H₅⁴⁺ as an irregular cluster: a two-sided bound from Temple's inequality, with the next level bounded by Sturmians

An electron moves around these fixed nuclei, with positions (x, y, z) in bohr:
  1: charge 1 at (−0.2, 0.2, −0.5)
  2: charge 1 at (0.4, 0.6, 0.3)
  3: charge 1 at (0.6, −0.2, −0.1)
  4: charge 1 at (0.1, −0.7, 0.2)
  5: charge 1 at (−0.9, 0.1, 0.2)
E is the ground-state energy. In atomic units, without the constant repulsion between the nuclei, H = −∇²/2 + V, where V is the sum over the nuclei of −(charge)/(distance from the nucleus). Write Δ for ∇².
A variational calculation with many Gaussians gives E ≈ −4.4754 (computed). It guides the search, but the proof does not rely on it. The task is to bound E from both sides, without a basis set. Proved bounds are rounded outwards at each step, and the window comes from the printed bounds.

Let E₁ be the next level. On these states (H − E)(H − E₁) ≥ 0, as no level lies between. For a trial state with mean ⟨H⟩ < E₁ and variance σ² = ⟨H²⟩ − ⟨H⟩², that gives
  ⟨H⟩ − σ²/(E₁ − ⟨H⟩) ≤ E ≤ ⟨H⟩ (Temple's inequality).
E₁ may be replaced by a proved lower bound that is still above ⟨H⟩, but not by a variational estimate, which is too high. So first bound E₁ from below.

Let T = (k² − ∇²)/2. By the Birman–Schwinger principle, H has as many levels below −k²/2 as −kT⁻¹V has eigenvalues above k. For one nucleus of charge Z, that operator's eigenvalues are Z/n, and its eigenfunctions are the Sturmians of shell n, which are hydrogen-like orbitals that all have the exponent k. Keep the shells n ≤ N on each nucleus, and raise its other eigenvalues to Z/(N + 1). In the inner product ⟨f|T|g⟩, that gives
  −kT⁻¹V ≤ C + F,
where the number C is the sum of Z/(N + 1) over the nuclei, and F is the sum of Z(1/n − 1/(N + 1)) times the projection on each shell that is kept. F has finite rank, so its eigenvalues are those of a small matrix of the Sturmians' overlaps. These are polynomials times exponentials, such as (1 + kR) exp(−kR) for two 1s Sturmians a distance R apart. If C plus F's second largest eigenvalue on these states is at most k, then E₁ ≥ −k²/2. Here are the smallest such k, rounded up, as shells are added:
  N | size of the matrix | C | k | F's two largest eigenvalues | −k²/2, rounded down
  1 | 5 | 2.500 | 3.02 | 0.828, 0.512 | −4.57
  2 | 25 | 1.667 | 2.49 | 1.624, 0.816 | −3.11
  3 | 70 | 1.250 | 2.41 | 2.064, 1.150 | −2.91
At k = 2.41, the condition was verified in interval arithmetic, which proves E₁ ≥ −2.91.

Terms that are alike share a coefficient, and are written as sums:
  Σ is over all the nuclei
  Σ_C is over nucleus 3
  Σ_D is over nucleus 4
  Σ_F is over nucleus 5
  Σ_K is over the pair (3, 4), 0.77 apart
  Σ_L is over the pair (2, 3), 0.92 apart
  Σ_M is over the pair (1, 3), 0.98 apart
  Σ_N is over the pair (1, 5), 0.99 apart
  Σ_O is over the pair (1, 2), 1.1 apart
  Σ_P is over the pair (1, 4), 1.2 apart
  Σ_T is over the triple (1, 2, 3)
  Σ_U is over the triple (1, 3, 4)
Inside a sum, a, b and d are the electron's distances from the first, second and third nucleus. So |∇a| = 1 and Δa = 2/a, and c = ∇a·∇b is the cosine of the angle between the directions to the two nuclei. Also r² = x² + y² + z².

Now take ψ = P, with P a combination of Slater-like functions, so that Hψ = VP − ΔP/2. The variance is the mean square of Hψ/ψ − ⟨H⟩, the deviation of the local energy. The tables of regions show where that is large, but do not steer the search. Each round scans a fixed list of functions, with exponents and constants sized from the variational calculation, skipping any that are nearly combinations of those in use. Of the candidates that do not raise ⟨H⟩ too far, it keeps the one that gives the least σ². The others shown are sampled afterwards, favouring a low σ² or ⟨H⟩ but leaving out near-ties with the one kept. These rounds are only computed, and the last state is then treated rigorously.

Using the computed E, draw an exponent at random near 0.9√(−2E), and round it. Start with equal orbitals on all the nuclei, P = Σ(exp(−2.9a)).
Then ⟨H⟩ ≈ −4.09 and σ² ≈ 12. Temple's correction is about 12/1.2 ≈ 10.

Round 1. The variance comes from these regions:
  region | probability | share of σ² | mean deviation there
  within 0.3 of nucleus 1 | 4% | 17% | 3
  within 0.3 of nucleus 2 | 4% | 19% | 4
  within 0.3 of nucleus 3 | 5% | 14% | 3
  within 0.3 of nucleus 4 | 4% | 17% | 4
  within 0.3 of nucleus 5 | 3% | 21% | 5
  in between | 75% | 12% | −1.0
  over 1 from every nucleus | 5% | under 0.5% | −1.0
Some of the candidates have these Laplacians:
  f = Σ_K(exp(−5a − 5b)), Δf = Σ_K((−10/a − 10/b + 50 + 50c) exp(−5a − 5b)).
  f = exp(−4√(2 + r²)), Δf = (16r²/(2 + r²) + 4r²/((2 + r²)√(2 + r²)) − 12/√(2 + r²)) exp(−4√(2 + r²)).
  f = Σ_O((a + b) exp(−1.45a − 1.45b)), Δf = Σ_O((2/a − 2.9(a + b)/a + 2/b − 2.9(a + b)/b − 5.8(1 + c) + 4.205(1 + c)(a + b)) exp(−1.45a − 1.45b)).
  f = Σ_D(a exp(−2.9a)), Δf = Σ_D((2/a − 11.6 + 8.41a) exp(−2.9a)).
  f = Σ_P(exp(−0.58a − 2.32b)), Δf = Σ_P((−1.16/a − 4.64/b + 0.3364(17 + 8c)) exp(−0.58a − 2.32b)).
  f = Σ_K(ab exp(−5a − 5b)), Δf = Σ_K((2a/b + 2b/a − 10a(2 + c) − 10b(2 + c) + 2c + 50ab(1 + c)) exp(−5a − 5b)).
With the coefficients that minimize σ² for each of the 90 candidates, the results include:
  function | its coefficient | ⟨H⟩ | σ²
  Σ_K(exp(−5a − 5b)) | −10 | −4.103 | 10.5
  exp(−4√(2 + r²)) | 740 | −4.438 | 0.239
  Σ_O((a + b) exp(−1.45a − 1.45b)) | 14 | −4.230 | 0.627
  Σ_D(a exp(−2.9a)) | 4.1 | −4.207 | 4.16
  Σ_P(exp(−0.58a − 2.32b)) | 4.6 | −3.988 | 8.68
  Σ_K(ab exp(−5a − 5b)) | 110 | −4.067 | 9.13
Keep exp(−4√(2 + r²)). Rounded, P = Σ(exp(−2.9a)) + 700 exp(−4√(2 + r²)).
Then ⟨H⟩ ≈ −4.44 and σ² ≈ 0.24. Temple's correction is about 0.24/1.5 ≈ 0.16.

Round 2. The variance comes from these regions:
  region | probability | share of σ² | mean deviation there
  within 0.3 of nucleus 1 | 4% | 2% | −0.21
  within 0.3 of nucleus 2 | 2% | 7% | 0.1
  within 0.3 of nucleus 3 | 3% | 7% | −0.6
  within 0.3 of nucleus 4 | 3% | 5% | −0.2
  within 0.3 of nucleus 5 | 1% | 20% | 0.7
  in between | 83% | 50% | 0.06
  over 1 from every nucleus | 4% | 9% | −0.7
Some of the candidates have these Laplacians:
  f = Σ_N((a + b)² exp(−1.45a − 1.45b)), Δf = Σ_N((4(a + b)/a − 2.9(a + b)²/a + 4(a + b)/b − 2.9(a + b)²/b + 4(1 + c) − 11.6(1 + c)(a + b) + 4.205(1 + c)(a + b)²) exp(−1.45a − 1.45b)).
  f = Σ_M((a + b)² exp(−1.45a − 1.45b)), Δf = Σ_M((4(a + b)/a − 2.9(a + b)²/a + 4(a + b)/b − 2.9(a + b)²/b + 4(1 + c) − 11.6(1 + c)(a + b) + 4.205(1 + c)(a + b)²) exp(−1.45a − 1.45b)).
  f = Σ_P((a − b)² exp(−1.45a − 1.45b)), Δf = Σ_P((4(a − b)/a − 2.9(a − b)²/a − 4(a − b)/b − 2.9(a − b)²/b + 4(1 − c) + 4.205(1 + c)(a − b)²) exp(−1.45a − 1.45b)).
  f = Σ_O((b² − a²) exp(−10b)), Δf = Σ_O((20a²/b − 60b − 100a² + 40ac + 100b²) exp(−10b)).
  f = Σ_C(a exp(−2.9a)), Δf = Σ_C((2/a − 11.6 + 8.41a) exp(−2.9a)).
  f = Σ_O((a + b)² exp(−1.45a − 1.45b)), Δf = Σ_O((4(a + b)/a − 2.9(a + b)²/a + 4(a + b)/b − 2.9(a + b)²/b + 4(1 + c) − 11.6(1 + c)(a + b) + 4.205(1 + c)(a + b)²) exp(−1.45a − 1.45b)).
With the coefficients that minimize σ² for each of the 89 candidates, the results include:
  function | its coefficient | ⟨H⟩ | σ²
  Σ_N((a + b)² exp(−1.45a − 1.45b)) | 0.75 | −4.444 | 0.180
  Σ_M((a + b)² exp(−1.45a − 1.45b)) | 0.78 | −4.456 | 0.182
  Σ_P((a − b)² exp(−1.45a − 1.45b)) | 0.56 | −4.437 | 0.231
  Σ_O((b² − a²) exp(−10b)) | 0.075 | −4.439 | 0.227
  Σ_C(a exp(−2.9a)) | 0.45 | −4.444 | 0.231
  Σ_O((a + b) exp(−1.45a − 1.45b)) | 2.9 | −4.442 | 0.178
  Σ_O((a + b)² exp(−1.45a − 1.45b)) | 0.86 | −4.452 | 0.174
Keep Σ_O((a + b)² exp(−1.45a − 1.45b)). Rounded, P = Σ(exp(−2.9a)) + 600 exp(−4√(2 + r²)) + 0.9 Σ_O((a + b)² exp(−1.45a − 1.45b)).
Then ⟨H⟩ ≈ −4.45 and σ² ≈ 0.18. Temple's correction is about 0.18/1.5 ≈ 0.12.

Round 3. The variance comes from these regions:
  region | probability | share of σ² | mean deviation there
  within 0.3 of nucleus 1 | 3% | 6% | −0.4
  within 0.3 of nucleus 2 | 2% | 7% | −0.2
  within 0.3 of nucleus 3 | 3% | 10% | −0.7
  within 0.3 of nucleus 4 | 2% | 7% | −0.2
  within 0.3 of nucleus 5 | 2% | 23% | 0.6
  in between | 81% | 43% | 0.04
  over 1 from every nucleus | 7% | 4% | 0.06
Some of the candidates have these Laplacians:
  f = Σ_F(exp(−4a)), Δf = Σ_F((16 − 8/a) exp(−4a)).
  f = Σ_L(exp(−2.32a − 0.58b)), Δf = Σ_L((−4.64/a − 1.16/b + 0.3364(17 + 8c)) exp(−2.32a − 0.58b)).
  f = Σ_F(a exp(−2.9a)), Δf = Σ_F((2/a − 11.6 + 8.41a) exp(−2.9a)).
  f = Σ_M(exp(−2.32a − 0.58b)), Δf = Σ_M((−4.64/a − 1.16/b + 0.3364(17 + 8c)) exp(−2.32a − 0.58b)).
With the coefficients that minimize σ² for each of the 88 candidates, the results include:
  function | its coefficient | ⟨H⟩ | σ²
  Σ_K(ab exp(−5a − 5b)) | 32 | −4.455 | 0.157
  Σ_F(exp(−4a)) | −0.28 | −4.455 | 0.141
  Σ_L(exp(−2.32a − 0.58b)) | no gain (meaning under about 1%)
  Σ_U(exp(−0.97a − 0.97b − 0.97d)) | 4.4 | −4.462 | 0.126
  Σ_F(a exp(−2.9a)) | 0.90 | −4.449 | 0.139
  Σ_T(exp(−0.97a − 0.97b − 0.97d)) | 4.6 | −4.452 | 0.122
  Σ_M(exp(−2.32a − 0.58b)) | 0.57 | −4.450 | 0.160
Keep Σ_T(exp(−0.97a − 0.97b − 0.97d)). Rounded, P = Σ(exp(−2.9a)) + 600 exp(−4√(2 + r²)) + Σ_O((a + b)² exp(−1.45a − 1.45b)) + 5 Σ_T(exp(−0.97a − 0.97b − 0.97d)).
Then ⟨H⟩ ≈ −4.452 and σ² ≈ 0.12. Temple's correction is about 0.12/1.5 ≈ 0.080.

Round 4. The variance comes from these regions:
  region | probability | share of σ² | mean deviation there
  within 0.3 of nucleus 1 | 4% | 4% | −0.28
  within 0.3 of nucleus 2 | 3% | 3% | 0.05
  within 0.3 of nucleus 3 | 3% | 7% | −0.4
  within 0.3 of nucleus 4 | 2% | 11% | −0.7
  within 0.3 of nucleus 5 | 1% | 15% | 0.2
  in between | 81% | 55% | 0.04
  over 1 from every nucleus | 6% | 5% | 0.04
Some of the candidates have these Laplacians:
  f = Σ_P(b exp(−2.9a)), Δf = Σ_P((2/b − 5.8b/a + 8.41b − 5.8c) exp(−2.9a)).
  f = Σ_N(exp(−1.45a − 1.45b)), Δf = Σ_N((−2.9/a − 2.9/b + 4.205(1 + c)) exp(−1.45a − 1.45b)).
With the coefficients that minimize σ² for each of the 87 candidates, the results include:
  function | its coefficient | ⟨H⟩ | σ²
  Σ_U(exp(−0.97a − 0.97b − 0.97d)) | 4.3 | −4.462 | 0.0879
  Σ_F(a exp(−2.9a)) | 0.87 | −4.454 | 0.0981
  Σ_P(b exp(−2.9a)) | 0.14 | −4.451 | 0.119
  Σ_N(exp(−1.45a − 1.45b)) | 0.84 | −4.449 | 0.118
Keep Σ_U(exp(−0.97a − 0.97b − 0.97d)). Rounded, P = Σ(exp(−2.9a)) + 500 exp(−4√(2 + r²)) + 1.2 Σ_O((a + b)² exp(−1.45a − 1.45b)) + 4 Σ_T(exp(−0.97a − 0.97b − 0.97d)) + 4 Σ_U(exp(−0.97a − 0.97b − 0.97d)).
Then ⟨H⟩ ≈ −4.462 and σ² ≈ 0.089. Temple's correction is about 0.089/1.6 ≈ 0.056.

Round 5. The variance comes from these regions:
  region | probability | share of σ² | mean deviation there
  within 0.3 of nucleus 1 | 3% | 3% | −0.17
  within 0.3 of nucleus 2 | 2% | 5% | −0.21
  within 0.3 of nucleus 3 | 4% | 4% | −0.13
  within 0.3 of nucleus 4 | 2% | 6% | −0.22
  within 0.3 of nucleus 5 | 1% | 19% | 0.1
  in between | 81% | 54% | 0.01
  over 1 from every nucleus | 7% | 9% | 0.13
Some of the candidates have these Laplacians:
  f = Σ_C(a exp(−10a)), Δf = Σ_C((2/a − 40 + 100a) exp(−10a)).
  f = Σ_F(exp(−2.9a)/(1 + a)), Δf = Σ_F((−5.8/(a(1 + a)) + 8.41/(1 + a) − 2/(a(1 + a)²) + 5.8/(1 + a)² + 2/(1 + a)³) exp(−2.9a)).
  f = y exp(−2.9√(2 + r²))/(2 + r²), Δf = (−14.5y/((2 + r²)√(2 + r²)) − 10y/(2 + r²)² + 8.41r²y/(2 + r²)² + 14.5r²y/((2 + r²)²√(2 + r²)) + 8r²y/(2 + r²)³) exp(−2.9√(2 + r²)).
  f = exp(−2.9√(0.5 + r²)), Δf = (8.41r²/(0.5 + r²) + 2.9r²/((0.5 + r²)√(0.5 + r²)) − 8.7/√(0.5 + r²)) exp(−2.9√(0.5 + r²)).
With the coefficients that minimize σ² for each of the 86 candidates, the results include:
  function | its coefficient | ⟨H⟩ | σ²
  Σ_C(a exp(−10a)) | 0.41 | −4.462 | 0.0867
  Σ_F(exp(−2.9a)/(1 + a)) | −0.22 | −4.462 | 0.0772
  y exp(−2.9√(2 + r²))/(2 + r²) | −28 | −4.464 | 0.0858
  exp(−2.9√(0.5 + r²)) | −11 | −4.464 | 0.0673
  Σ_D(a exp(−2.9a)) | 0.58 | −4.465 | 0.0804
Keep exp(−2.9√(0.5 + r²)). Rounded, P = Σ(exp(−2.9a)) + 900 exp(−4√(2 + r²)) + Σ_O((a + b)² exp(−1.45a − 1.45b)) + 5 Σ_T(exp(−0.97a − 0.97b − 0.97d)) + 5 Σ_U(exp(−0.97a − 0.97b − 0.97d)) − 10 exp(−2.9√(0.5 + r²)).
Then ⟨H⟩ ≈ −4.464 and σ² ≈ 0.068. Temple's correction is about 0.068/1.6 ≈ 0.043.

Round 6. The variance comes from these regions:
  region | probability | share of σ² | mean deviation there
  within 0.3 of nucleus 1 | 4% | 4% | −0.16
  within 0.3 of nucleus 2 | 2% | 4% | −0.22
  within 0.3 of nucleus 3 | 4% | 3% | −0.10
  within 0.3 of nucleus 4 | 2% | 5% | −0.28
  within 0.3 of nucleus 5 | 1% | 14% | −0.1
  in between | 81% | 62% | 0.03
  over 1 from every nucleus | 6% | 8% | −0.09
Some of the candidates have these Laplacians:
  f = Σ_K(ab exp(−1.45a − 1.45b)), Δf = Σ_K((2a/b + 2b/a − 2.9a(2 + c) − 2.9b(2 + c) + 2c + 4.205ab(1 + c)) exp(−1.45a − 1.45b)).
  f = Σ_K(a² exp(−2.9b)), Δf = Σ_K((6 − 5.8a²/b + 8.41a² − 11.6ac) exp(−2.9b)).
With the coefficients that minimize σ² for each of the 85 candidates, the results include:
  function | its coefficient | ⟨H⟩ | σ²
  Σ_K(ab exp(−1.45a − 1.45b)) | 1.0 | −4.467 | 0.0626
  Σ_M((a + b)² exp(−1.45a − 1.45b)) | 0.91 | −4.466 | 0.0564
  Σ_O((b² − a²) exp(−10b)) | 0.027 | −4.464 | 0.0665
  Σ_F(a exp(−2.9a)) | 0.79 | −4.466 | 0.0526
  Σ_K(a² exp(−2.9b)) | no gain
Keep Σ_F(a exp(−2.9a)). Rounded, P = Σ(exp(−2.9a)) + 800 exp(−4√(2 + r²)) + 0.9 Σ_O((a + b)² exp(−1.45a − 1.45b)) + 4 Σ_T(exp(−0.97a − 0.97b − 0.97d)) + 4 Σ_U(exp(−0.97a − 0.97b − 0.97d)) − 9 exp(−2.9√(0.5 + r²)) + 0.8 Σ_F(a exp(−2.9a)).
Then ⟨H⟩ ≈ −4.466 and σ² ≈ 0.053. Temple's correction is about 0.053/1.6 ≈ 0.033.

Round 7. The variance comes from these regions:
  region | probability | share of σ² | mean deviation there
  within 0.3 of nucleus 1 | 4% | 4% | −0.13
  within 0.3 of nucleus 2 | 2% | 8% | −0.10
  within 0.3 of nucleus 3 | 4% | 5% | −0.08
  within 0.3 of nucleus 4 | 2% | 9% | −0.17
  within 0.3 of nucleus 5 | 1% | 5% | −0.15
  in between | 81% | 60% | 0.02
  over 1 from every nucleus | 6% | 9% | −0.05
Some of the candidates have these Laplacians:
  f = Σ_N(exp(−2a − 2b)), Δf = Σ_N((−4/a − 4/b + 8 + 8c) exp(−2a − 2b)).
  f = Σ_L((b² − a²) exp(−4b)), Δf = Σ_L((8a²/b − 24b − 16a² + 16ac + 16b²) exp(−4b)).
  f = Σ_L(b exp(−2.9a)), Δf = Σ_L((2/b − 5.8b/a + 8.41b − 5.8c) exp(−2.9a)).
With the coefficients that minimize σ² for each of the 84 candidates, the results include:
  function | its coefficient | ⟨H⟩ | σ²
  Σ_N(exp(−2a − 2b)) | 1.7 | −4.4654 | 0.0435
  Σ_M((a + b)² exp(−1.45a − 1.45b)) | 0.85 | −4.4687 | 0.0417
  Σ_L((b² − a²) exp(−4b)) | no gain
  y exp(−2.9√(2 + r²))/(2 + r²) | −22 | −4.4677 | 0.0513
  Σ_K(ab exp(−1.45a − 1.45b)) | 1.2 | −4.4699 | 0.0449
  Σ_L(b exp(−2.9a)) | −0.096 | −4.4666 | 0.0516
Keep Σ_M((a + b)² exp(−1.45a − 1.45b)). Rounded, P = Σ(exp(−2.9a)) + 800 exp(−4√(2 + r²)) + 0.18 Σ_O((a + b)² exp(−1.45a − 1.45b)) + 4 Σ_T(exp(−0.97a − 0.97b − 0.97d)) + 5 Σ_U(exp(−0.97a − 0.97b − 0.97d)) − 9 exp(−2.9√(0.5 + r²)) + 0.8 Σ_F(a exp(−2.9a)) + 0.9 Σ_M((a + b)² exp(−1.45a − 1.45b)).
Then ⟨H⟩ ≈ −4.469 and σ² ≈ 0.042. Temple's correction is about 0.042/1.6 ≈ 0.026.
One more round still finds a gain, but only seven rounds were planned, so stop here.

For the last state kept, integration with interval arithmetic on boxes, with separate bounds at the nuclei and far away, gives −4.4702 ≤ ⟨H⟩ ≤ −4.4670 and σ² ≤ 0.0431. Temple's correction is at most 0.0431/1.55 ≤ 0.0279, which proves −4.4981 ≤ E ≤ −4.4670, a window of 0.031.